Order of two Bloch levels at X in a rectangular lattice with plane group pg

A particle in the infinite continuum has H = −∇² + V, with

V = 0.4 C₁ − 0.3 C₂ − 0.2 C₃
C₁ = sin x sin y
C₂ = sin x cos y
C₃ = sin 2x cos y

The coordinates are the phases bᵢ·r of the cell's reciprocal basis, so ∇² = ∂x² + 1.5∂y², with energies in units of ħ²b₁²/2m. Reciprocal vectors G = (h, j) have integer entries, and |G|² = h² + 1.5j².

At Bloch vector k = (1/2, 0), sector A is even under (x, y) → (−x, y + π). Sector B is odd under (−x, y + π). Bound their lowest levels, E_A and E_B, and Δ = E_B − E_A.

Bounds are rounded outwards (lower ones down, upper ones up). Percentages, and bounds on Δ for this V, come from the printed numbers.

Term by term V ≥ −(0.4×1 + 0.3×1 + 0.2×1) = −0.9, and subdividing the cell proves V ≥ v = −0.559.

Sector A has symmetrized waves of kinetic energy 0.25, 1.75, 1.75, …, of which twelve are needed.

function | kinetic energy t | mean square
f₁ = cos(x/2) | 0.25 | 1/2
f₂ = sin(x/2) sin y | 1.75 | 1/4
f₃ = sin(x/2) cos y | 1.75 | 1/4
f₄ = cos(3x/2) | 2.25 | 1/2
f₅ = sin(3x/2) sin y | 3.75 | 1/4
f₆ = sin(3x/2) cos y | 3.75 | 1/4
f₇ = cos(x/2) cos 2y | 6.25 | 1/4
f₈ = cos(x/2) sin 2y | 6.25 | 1/4
f₉ = sin(5x/2) cos y | 7.75 | 1/4
f₁₀ = cos(3x/2) cos 2y | 8.25 | 1/4
f₁₁ = cos(3x/2) sin 2y | 8.25 | 1/4
f₁₂ = cos(5x/2) sin 2y | 12.25 | 1/4

C₁f₁ = (1/2) f₂ + (1/2) f₅
C₂f₁ = (1/2) f₃ + (1/2) f₆
C₃f₁ = (1/2) f₆ + (1/2) f₉
Vf₁ = 0.2 f₂ − 0.15 f₃ + 0.2 f₅ − 0.25 f₆ − 0.1 f₉
C₁f₂ = (1/4) f₁ − (1/4) f₄ − (1/4) f₇ + (1/4) f₁₀
C₂f₂ = (1/4) f₈ − (1/4) f₁₁
C₃f₂ = (1/4) f₁₁ − (1/4) f₁₂
Vf₂ = 0.1 f₁ − 0.1 f₄ − 0.1 f₇ − 0.075 f₈ + 0.1 f₁₀ + 0.025 f₁₁ + 0.05 f₁₂

So f₁ has energy θ = 0.25, and squared couplings (after normalization) w₂ = 0.2²/2 = 0.02, w₃ = 0.15²/2 = 0.01125, w₅ = 0.2²/2 = 0.02, w₆ = 0.25²/2 = 0.03125 and w₉ = 0.1²/2 = 0.005. Orthogonal to f₁ and f₂, H ≥ t + v ≥ 1.75 − 0.559 = 1.191. So E = 0.2075 is a lower bound if the Schur complement of H − E on f₁ and f₂ is nonnegative. Each other function lowers that by at most the product of its couplings over t + v − E, which leaves 1/2 × [[a, b], [b, c]], with
a = 0.0425 − 0.01125/0.9835 − 0.05125/2.9835 − 0.005/6.9835 ≥ 0.01316
c = 0.77125 − 0.01/1.4835 − 0.0078125/5.4835 − 0.0053125/7.4835 − 0.00125/11.4835 ≥ 0.76226
b = 0.1
As a > 0 and ac ≥ b², E_A ≥ 0.2075. From above, f₁ + u f₂ has energy (0.25 + 0.2 u + 0.875 u²)/(1 + 0.5 u²), and u = −0.13 gives E_A ≤ 0.2368.

Sector B starts at t = 0.25, 1.75, 1.75, …, of which twelve are needed.

function | t | mean square
g₁ = sin(x/2) | 0.25 | 1/2
g₂ = cos(x/2) cos y | 1.75 | 1/4
g₃ = cos(x/2) sin y | 1.75 | 1/4
g₄ = sin(3x/2) | 2.25 | 1/2
g₅ = cos(3x/2) cos y | 3.75 | 1/4
g₆ = cos(3x/2) sin y | 3.75 | 1/4
g₇ = sin(x/2) sin 2y | 6.25 | 1/4
g₈ = sin(x/2) cos 2y | 6.25 | 1/4
g₉ = cos(5x/2) cos y | 7.75 | 1/4
g₁₀ = sin(3x/2) sin 2y | 8.25 | 1/4
g₁₁ = sin(3x/2) cos 2y | 8.25 | 1/4
g₁₂ = sin(5x/2) sin 2y | 12.25 | 1/4

C₁g₁ = (1/2) g₃ − (1/2) g₆
C₂g₁ = (1/2) g₂ − (1/2) g₅
C₃g₁ = (1/2) g₅ − (1/2) g₉
Vg₁ = −0.15 g₂ + 0.2 g₃ + 0.05 g₅ − 0.2 g₆ + 0.1 g₉
C₁g₃ = (1/4) g₁ + (1/4) g₄ − (1/4) g₈ − (1/4) g₁₁
C₂g₃ = (1/4) g₇ + (1/4) g₁₀
C₃g₃ = (1/4) g₁₀ + (1/4) g₁₂
Vg₃ = 0.1 g₁ + 0.1 g₄ − 0.075 g₇ − 0.1 g₈ − 0.125 g₁₀ − 0.1 g₁₁ − 0.05 g₁₂

Here θ = 0.25, and w₂ = 0.15²/2 = 0.01125, w₃ = 0.2²/2 = 0.02, w₅ = 0.05²/2 = 0.00125, w₆ = 0.2²/2 = 0.02 and w₉ = 0.1²/2 = 0.005. Keeping g₁ and g₃, with E = 0.2173 below 1.75 − 0.559:
a = 0.0327 − 0.01125/0.9737 − 0.02125/2.9737 − 0.005/6.9737 ≥ 0.01328
c = 0.76635 − 0.01/1.4737 − 0.0078125/5.4737 − 0.0128125/7.4737 − 0.00125/11.4737 ≥ 0.75631
b = 0.1
As a > 0 and ac ≥ b², E_B ≥ 0.2173. From above, g₁ + u g₃ has energy (0.25 + 0.2 u + 0.875 u²)/(1 + 0.5 u²), and u = −0.13 gives E_B ≤ 0.2368.

So far −0.0195 ≤ Δ ≤ 0.0293, which leaves the order open. Now let P project on a sector's n functions of least kinetic energy, listed above or not. Ritz's upper bound ignores the rest. Schur's lower bound keeps the couplings to them, but lowers V to −0.559 among them. Aronszajn's lowers W = V + 0.559 ≥ 0 to WP(PWP)⁻¹PW, and also bounds the second level, which Temple's inequality needs.

sector | n | Ritz (upper) | Schur | Aronszajn | Temple | (upper − best lower)/splitting | time
A | 1 | 0.250 | 0.200 | 0.204 | 0.157 | 562% | 4 ms
A | 3 | 0.230 | 0.211 | 0.212 | 0.188 | 220% | 2 ms
A | 9 | 0.21489 | 0.21416 | 0.21417 | 0.21147 | 8.8% | 3 ms
A | 20 | 0.2142199 | 0.2142187 | 0.2142187 | 0.2142065 | 0.015% | 5 ms
A | 44 | 0.21421874 | 0.21421873 | 0.21421873 | 0.21421873 | 0.00012% | 6 ms
B | 1 | 0.250 | 0.210 | 0.212 | 0.188 | 465% | 3 ms
B | 3 | 0.2295 | 0.2211 | 0.2213 | 0.2089 | 100% | 4 ms
B | 9 | 0.22314 | 0.22234 | 0.22235 | 0.21932 | 9.7% | 3 ms
B | 20 | 0.22239945 | 0.22239880 | 0.22239881 | 0.22239167 | 0.0078% | 4 ms
B | 44 | 0.22239883 | 0.22239882 | 0.22239882 | 0.22239882 | 0.00012% | 6 ms

Hence 0.00818008 ≤ Δ ≤ 0.00818010, and A is lower. Among all the levels at this k (uncertified), E_A is band 1 and E_B is band 2.

First-order perturbation theory gives Δ = 0, missing the splitting. Second order gives 0.25 − 0.03125/1.5 − 0.05125/3.5 − 0.005/7.5 ≈ 0.2138571 for A, which is provably too low, by about 4.4% of |Δ|. For B it gives 0.25 − 0.03125/1.5 − 0.02125/3.5 − 0.005/7.5 ≈ 0.2224286, which is provably too high, by about 0.36% of |Δ|.

By Hellmann–Feynman, ⟨C⟩ is a level's slope in that term's amplitude. Every term has mean 0 in f₁ and g₁. The means in the converged states are uncertified, and the last column is proved.

term | mean in state A | in state B | Δ without the term
C₁ | −0.09 | −0.09 | [0.00842, 0.00843]
C₂ | 0.08 | 0.06 | [−0.000001, 0.000001]
C₃ | 0.04 | 0.0004 | [−0.000001, 0.000001]